Free energy of the Ising model with couplings of both signs in a field on the trilayer square lattice with two types of bond

The infinite trilayer square lattice has sites A, B and C in each cell (x,y). With a bare letter meaning cell 0, the bonds of type 1 are the translates of A–A(1,0), A–A(0,1), B–B(1,0), B–B(0,1), C–C(1,0) and C–C(0,1); those of type 2 are the translates of A–B and B–C. Each site has a spin + or −, and δᵢⱼ is 1 for equal spins and 0 otherwise, while uᵢ is 1 for + and 0 for −. The Boltzmann weight has a factor (3/5)^δᵢⱼ for each bond of type 1, 2^δᵢⱼ for each bond of type 2 and (3/2)^uᵢ for each site. Up to a shift of the energy's zero, that is H = −ΣJσᵢσⱼ − hΣσᵢ with βJ₁ = −0.255, βJ₂ = 0.347 and βh = 0.203. Z sums these weights on a box of N sites with free boundaries. Bound p = lim (ln Z)/N, which is −βf per site.

Bounds are rounded outwards (lower ones down, upper ones up), and the gaps between them come from the printed numbers.

Label sublattices by x + y mod 2, and give the states +, − independent probabilities (12/13, 1/13) on A₀ and C₀; (1/8, 7/8) on A₁ and C₁; (25/26, 1/26) on B₀; (1/13, 12/13) on B₁. By Gibbs–Bogoliubov, p is at least any state's entropy plus its mean log weight, here 0.2884 + 0.3166 ln(3/5) + 0.5693 ln 2 + 0.5224 ln(3/2), so p ≥ 0.7330.

Order the sites by y, then x, then letter, and write the weight as a product of one factor W per site, which depends on that site and on a few earlier ones, its shield. Summing over the last site turns its W into a number R(shield), and so on backwards, so each site multiplies Z by between min R and max R. Moving a positive factor from some sites in one W to their translates in another leaves p unchanged, and can make R more even. Each site is numbered 0, and its shield 1, 2, … is the first k of its list, but always includes those before the semicolon, with which it interacts.
A: A(−1,0), A(0,−1); B(−1,0), B(0,−1), A(1,−1), B(1,−1), C(−1,0), C(0,−1), A(2,−1), C(1,−1)
B: A, B(−1,0), B(0,−1); C(−1,0), C(0,−1), B(1,−1), C(1,−1), A(1,−1), B(2,−1), C(2,−1)
C: B, C(−1,0), C(0,−1); C(1,−1), B(1,−1), C(2,−1), A, B(−1,0), B(2,−1), A(1,−1)

With nothing moved, only the sites that interact with site 0 matter.
A: W = (3/5)^(δ₀₁ + δ₀₂) · (3/2)^u₀, so R(++) = 27/50 + 1 = 77/50, R(+−) = R(−+) = 9/10 + 3/5 = 3/2, R(−−) = 3/2 + 9/25 = 93/50.
B: W = (3/5)^(δ₀₂ + δ₀₃) · 2^δ₀₁ · (3/2)^u₀, so R(+++) = 27/25 + 1 = 52/25, R(++−) = R(+−+) = 9/5 + 3/5 = 12/5, R(+−−) = 3 + 9/25 = 84/25, R(−++) = 27/50 + 2 = 127/50, R(−+−) = R(−−+) = 9/10 + 6/5 = 21/10, R(−−−) = 3/2 + 18/25 = 111/50.
C: W = (3/5)^(δ₀₂ + δ₀₃) · 2^δ₀₁ · (3/2)^u₀, so R(+++) = 27/25 + 1 = 52/25, R(++−) = R(+−+) = 9/5 + 3/5 = 12/5, R(+−−) = 3 + 9/25 = 84/25, R(−++) = 27/50 + 2 = 127/50, R(−+−) = R(−−+) = 9/10 + 6/5 = 21/10, R(−−−) = 3/2 + 18/25 = 111/50.
Hence 3/2 × 52/25 × 52/25 ≤ e^(3p) ≤ 93/50 × 84/25 × 84/25, and 0.623 ≤ p ≤ 1.015.

At k = 2, move factors from 1 of A to 0 of A; 2 of A to 0 of A; 1 of B to 0 of A; 2 of B to 0 of B; 1 of C to 0 of B and 2 of C to 0 of C.
A: W = (3/5)^(δ₀₁ + δ₀₂) · (3/2)^u₀ · (10/11)^(2u₀ − u₁ − u₂) · (8/7)^u₀, so R(++) = 0.617 + 1.210 = 1.827, R(+−) = R(−+) = 0.935 + 0.660 = 1.595, R(−−) = 1.417 + 0.360 = 1.777.
B: W = (3/5)^(δ₀₂ + δ₀₃) · 2^δ₀₁ · (3/2)^u₀ · (7/8)^(u₀ + u₁ − u₂) · (10/9)^u₀, so R(+++) = 1.050 + 1 = 2.050, R(++−) = 2.350, R(+−+) = 2.056, R(+−−) = 2.867, R(−++) = 0.600 + 2.286 = 2.886, R(−+−) = 2.371, R(−−+) = 2.075, R(−−−) = 2.178.
C: W = (3/5)^(δ₀₂ + δ₀₃) · 2^δ₀₁ · (3/2)^u₀ · (9/10)^u₁ · (8/9)^(u₀ − u₂), so R(+++) = 1.985, R(++−) = 2.228, R(+−+) = 1.440 + 0.540 = 1.980, R(+−−) = 2.724, R(−++) = 0.540 + 2.250 = 2.790, R(−+−) = 2.250, R(−−+) = 2.000, R(−−−) = 2.053.
Hence, rounding outwards, 1.595 × 2.050 × 1.980 ≤ e^(3p) ≤ 1.828 × 2.886 × 2.790, and 0.622 ≤ p ≤ 0.897.

Next, arbitrary moved factors are optimized for each side separately, the lower one by a local search. The upper bound is then the Markov entropy decomposition, which replaces the entropy per site by that of a site given its shield. Gaps are relative to Δ = p − 0.6161, the gain over uniformly random states, which is 0.136 at the midpoint of the best bounds.
k | shield states | p ≥ | p ≤ | gap/Δ | time
2 | 20 | 0.644 | 0.879 | 173% | 0.1 s
3 | 24 | 0.650 | 0.850 | 147% | 0.1 s
4 | 48 | 0.668 | 0.822 | 113% | 0.1 s
5 | 96 | 0.696 | 0.800 | 76% | 0.2 s
6 | 192 | 0.711 | 0.792 | 60% | 0.3 s
7 | 384 | 0.716 | 0.785 | 51% | 0.3 s
8 | 768 | 0.725 | 0.778 | 39% | 0.7 s
9 | 1,536 | 0.729 | 0.775 | 34% | 2 s
10 | 3,072 | 0.733 | 0.771 | 28% | 12 s

No lower bound in the table beats the product state's, so the result is 0.7330 ≤ p ≤ 0.771. The Bethe approximation, 0.7506, is not excluded by the bounds. At k = 7, the upper bound is 1.015 with nothing moved, 0.879 with one-site factors, 0.789 with pairs, 0.786 with triples and 0.785 with four-site factors, as with all factors.

The local distribution that attains the k = 10 upper bound has, uncertified, ⟨δᵢⱼ⟩ = 0.250 on type 1, ⟨δᵢⱼ⟩ = 0.786 on type 2 and ⟨uᵢ⟩ = 0.536, against 0.158, 0.854 and 0.522 in the product state. With the weight (3/2)^(uᵢ) changed to w^(uᵢ), w = 1 gives p ≤ 0.5607 and w = 9/4 gives p ≤ 0.9963. As p is convex in ln w, with slope ⟨uᵢ⟩, chords to p ≥ 0.7330 prove 0.42 ≤ ⟨uᵢ⟩ ≤ 0.65, averaged over sites.